A Landau-level droplet of eight spin-polarized fermions at L = 42 with Gaussian repulsion: bounds from smaller clusters

Eight spin-polarized fermions in the plane are restricted to one Landau level, with orbitals of angular momentum 0, 1, 2, … and total angular momentum L = 42, which leaves 116 states. A pair of relative angular momentum m (odd) has the energy V_m = (1/2)^m, as for a Gaussian potential in the lowest level. Bound the least interaction energy E.

Bounds are rounded outwards (lower ones down, upper ones up), the certificate's constant down, and the first term of each S(x) up. Gaps come from the printed numbers.

The energy is Σ V_m n_m, where n_m ≥ 0 is the mean number of pairs with that m, so conditions on the n_m bound it from below. The m of the 28 pairs sum to 8/2 times the part of L that isn't in the centre of mass, so Σ m n_m ≤ 8·42/2 = 168, a mean m ≤ 6. The optimum, on the convex hull of V_m, is n₅ = 14 and n₇ = 14, with V₅ = 1/32 and V₇ = 1/128, so E ≥ 14·(1/32) + 14·(1/128) → 0.54.

The guiding-centre structure factor at wave number √x is a mean square. Averaged over directions, that says S(x) = 4 exp(x/2) + Σ n_m L_m(x) ≥ 0, with Laguerre's L_m. With the first term rounded up, that optimum has S(0.6) ≈ 5.4 + 14·(−0.534) + 14·(−0.504) ≈ −9.1. Imposing it at 19 points up to x = 5 gives 2.79, at n₁ ≈ 1.83, n₃ ≈ 14.94, n₉ ≈ 4.48, n₁₁ ≈ 3.36 and n₁₃ ≈ 3.39 (rounded afterwards). The rounded certificate is V_m ≥ 0.4037 − 0.0317 m + 0.45 L_m(0.6) + 0.0639 L_m(1.5) + 0.0201 L_m(2) for m = 1, 3, …, 41, so E ≥ 28·0.4037 − 0.0317·168 − 0.45·5.4 − 0.0639·8.47 − 0.0201·10.88 ≥ 2.78. The unrounded certificate, which isn't printed, proves the stronger 2.79.

Clusters give another bound. Let e_k(M) be the least energy of k particles with angular momentum M. Any k of the eight have the same energy per pair as the whole, and a mean internal M ≤ 42(k − 1)/7, so the lower convex hull of e_k over all M ≤ 42 bounds that energy. Only M near the mean are listed, but the hull also takes in the others, bounded by diagonalization or by the hull for k − 1.
k = 3, mean M ≤ 12: for M = 7 to 17, e₃ ≥ 0.5332, 0.531, 0.2111, 0.2111, 0.2111, 0.0885, 0.0885, 0.0885, 0.0354, 0.0354, 0.0354. The hull rests on M = 12, so E ≥ (28/3)·0.0885 ≥ 0.82.
k = 4, mean M ≤ 18: for M = 13 to 23, e₄ ≥ 0.9373, 0.6183, 0.6183, 0.6068, 0.592, 0.3196, 0.3196, 0.3109, 0.2966, 0.1796, 0.1796. The hull rests on M = 18, so E ≥ (28/6)·0.3196 ≥ 1.49.
k = 5, mean M ≤ 24: for M = 19 to 29, e₅ ≥ 1.4661, 1.2033, 1.2033, 1.0377, 1.0377, 1.0081, 0.7468, 0.7468, 0.719, 0.7013, 0.6647. The hull rests on M = 20 and 25, so E ≥ (28/10)·[(1/5)·1.2033 + (4/5)·0.7468] ≥ 2.34.
k = 6, mean M ≤ 30: for M = 25 to 35, e₆ ≥ 2.0822, 2.0822, 1.9094, 1.9094, 1.7652, 1.5104, 1.5104, 1.5104, 1.3296, 1.3296, 1.1066. The hull rests on M = 30, so E ≥ (28/15)·1.5104 ≥ 2.81.
k = 7, mean M ≤ 36: for M = 31 to 41, e₇ ≥ 3.171, 3.0451, 2.8093, 2.8093, 2.6904, 2.5002, 2.5002, 2.3421, 2.1193, 2.1193, 2.0189. The hull rests on M = 33 and 39, so E ≥ (28/21)·[(1/2)·2.8093 + (1/2)·2.1193] ≥ 3.28.

From above, the best single configuration, in the orbitals 0, 3, 4, 5, 6, 7, 8, 9, has n₁, n₃, …, n₁₅ ≈ 5.91, 6.13, 4.04, 3.20, 2.97, 2.68, 1.75, 0.96 and, from all its unrounded n_m, E ≤ 3.88. Diagonalization gives 5.24, 6.60, 4.47, 3.45, 2.80, 2.26, 1.58, 0.93 and E ≤ 3.63.
bound | largest matrix | E ≥ | gap/3.63 | time
pairs | 1 | 0.54 | 85% | –
pairs and S(x) | 1 | 2.79 | 23% | 10 ms
k = 3 | 24 | 0.82 | 77% | 10 ms
k = 4 | 84 | 1.49 | 59% | 20 ms
k = 5 | 427 | 2.34 | 36% | 0.1 s
k = 6 | 811 | 2.81 | 23% | 0.3 s
k = 7 | 436 | 3.28 | 9.6% | 0.1 s

For L = 39 to 44, the best of these methods, rerun at each L, put E in [3.68, 4.16], [3.54, 3.92], [3.41, 3.82], [3.28, 3.63], [3.15, 3.63], [3.02, 3.53].